Young-diagram inequalities for the SU(4) chain of bow ties

For each n ∈ ℤ, the sites aₙ, bₙ, cₙ, dₙ and fₙ have four states (colours), P swaps two sites, and

H = Σₙ [2 [P(aₙ, cₙ) + P(bₙ, cₙ) + P(cₙ, dₙ) + P(cₙ, fₙ) + P(dₙ, aₙ₊₁) + P(fₙ, bₙ₊₁)] + 3 [P(aₙ, bₙ) + P(dₙ, fₙ)]].

Bound the ground-state energy per cell, e, in exact rationals.

Bounds and percentage ranges are rounded outwards (lower ends down, upper ends up), but values after ≈ are rounded to the nearest. The gap and percentages come from the printed bounds.

Averaged over n, let x = ⟨P(aₙ, cₙ) + P(bₙ, cₙ) + P(cₙ, dₙ) + P(cₙ, fₙ)⟩/4, y = ⟨P(aₙ, bₙ) + P(dₙ, fₙ)⟩/2 and z = ⟨P(dₙ, aₙ₊₁) + P(fₙ, bₙ₊₁)⟩/2, so that e = 8x + 6y + 4z. A block here is two groups of sites, with one coupling inside each and one between them. The sum P(A) of all swaps in a group equals Σ(column − row) over the boxes of its Young diagram, which has at most four rows and is written by row lengths. The swaps across are P(A; B) = P(A ∪ B) − P(A) − P(B), and α⊗β → γ gives the diagrams of A, B and A ∪ B. A block's lowest level, averaged over its images under the lattice's symmetries, is a linear inequality on the means, and a linear program combines these.

Single bonds give x ≥ −1, y ≥ −1 and z ≥ −1, so e ≥ −8 − 6 − 4 = −18. Such blocks of three or four gain nothing in x, y and z alone.

Blocks of five sites:
- P(a₁, b₁, d₁, f₁; c₁) is least for [211]⊗[1] → [2111], at −5 + 2 = −3, so x ≥ −3/4 (the last optimum had −1).
Then e = 8x + 6y + 4z ≥ −6 − 6 − 4 = −16. An optimal point is x = −3/4, y = −1, z = −1. Such blocks of six gain nothing in x, y and z alone.

Bring in the uncoupled p = ⟨P(cₙ, aₙ₊₁) + P(cₙ, bₙ₊₁) + P(dₙ, cₙ₊₁) + P(fₙ, cₙ₊₁)⟩/4, which must cancel in the end:
- P(c₁, f₁, a₂, c₂; d₁, b₂) is least for [211]⊗[2] → [2211], at −5 + 2 − 1 = −4, tied with [22]⊗[11] → [2211], [22]⊗[2] → [222] and [31]⊗[11] → [3111], so x + y + z + p ≥ −2.
- 2P(c₁, a₂; d₁) − P(c₁, a₂) is least for [11]⊗[1] → [111], at 2(−3 + 1) − (−1) = −3, tied with [2]⊗[1] → [21], so 2x + 2z − p ≥ −3.
Then e = 4x + (4/3)(x + y + z + p) + (4/3)(2x + 2z − p) + (14/3)y ≥ −3 − 8/3 − 4 − 14/3 = −43/3 ≈ −14.3333. An optimal point is x = −3/4, y = −1, z = −7/12, p = 1/3.

Bring in the uncoupled q = ⟨P(dₙ, bₙ₊₁) + P(fₙ, aₙ₊₁)⟩/2, which must cancel in the end:
- 3P(c₁, f₁, a₂; d₁) − P(c₁, f₁, a₂) is least for [111]⊗[1] → [1111], at 3(−6 + 3) − (−3) = −6, tied with [21]⊗[1] → [211] and [3]⊗[1] → [31], so 2x + 3y + 3z − p − q ≥ −6.
- 2P(d₁, f₁, a₂, b₂; c₁, c₂) + 3P(d₁, f₁, a₂, b₂) is least for [1111]⊗[11] → [2211], at 2(−5 + 6 + 1) + 3×(−6) = −14, tied with [1111]⊗[2] → [3111] and [211]⊗[2] → [2211], so 4x + 3y + 3z + 4p + 3q ≥ −7.
Then e = (32/7)x + (6/7)(2x + 3y + 3z − p − q) + (2/7)(4x + 3y + 3z + 4p + 3q) + (2/7)(2x + 2z − p) + (18/7)y ≥ −24/7 − 36/7 − 2 − 6/7 − 18/7 = −14. An optimal point is x = −3/4, y = −1, z = −1/2, p = 1/2, q = −1/2.

All two-group blocks of up to six among seven consecutive sites (ordered a₁, b₁, c₁, d₁, f₁, a₂, …), with 12 unknowns, stay at −14. The uncoupled p and q were picked with hindsight, by trying subsets of the means in this program's certificate.

From above, take products of antisymmetrized blocks. A swap is −1 inside one, and between blocks its mean is the chance of equal colours. Periods of 1 and 2 cells were searched.
- Single sites, repeated every cell: give colour 1 to a₁, f₁, colour 2 to b₁, d₁ and colour 3 to c₁. Then x = 0, y = 0 and z = 0, so e ≤ 0.
- Pairs, repeated every two cells: antisymmetrize a₁b₁ in colours {1, 2}, d₁f₁ in colours {1, 2}, a₂b₂ in colours {3, 4} and d₂f₂ in colours {3, 4}; give colour 1 to c₂ and colour 3 to c₁. Then x = 0, y = −1 and z = 0, so e ≤ −6.
- Up to four sites, repeated every two cells: antisymmetrize a₁b₁c₁ in colours {1, 2, 3}, d₁f₁a₂b₂ in a singlet and c₂d₂f₂ in colours {1, 2, 4}. Then x = (−4×1 + 4×1/4)/8 = −3/8, y = −1 and z = (−2×1 + 2×2/9)/4 = −7/18, so e ≤ −95/9 ≈ −10.5556.

Numerically, weighted clusters of 8 sites certify e ≥ −13.447 (0.5 s for the best cluster tried), and a matrix-product state of bond dimension 32 certifies e ≤ −12.282 (7 s). The gap between the rational bounds −14 and −95/9 is 3.444, about 21% of the best upper bound's depth below the infinite-temperature energy of 4.5. By the numerical bounds, the rational lower bound's own error is 16 to 50% of that gap.

The matrix-product state has x = −0.605, y = −0.992, z = −0.372, p = 0.359 and q = −0.318 (uncertified).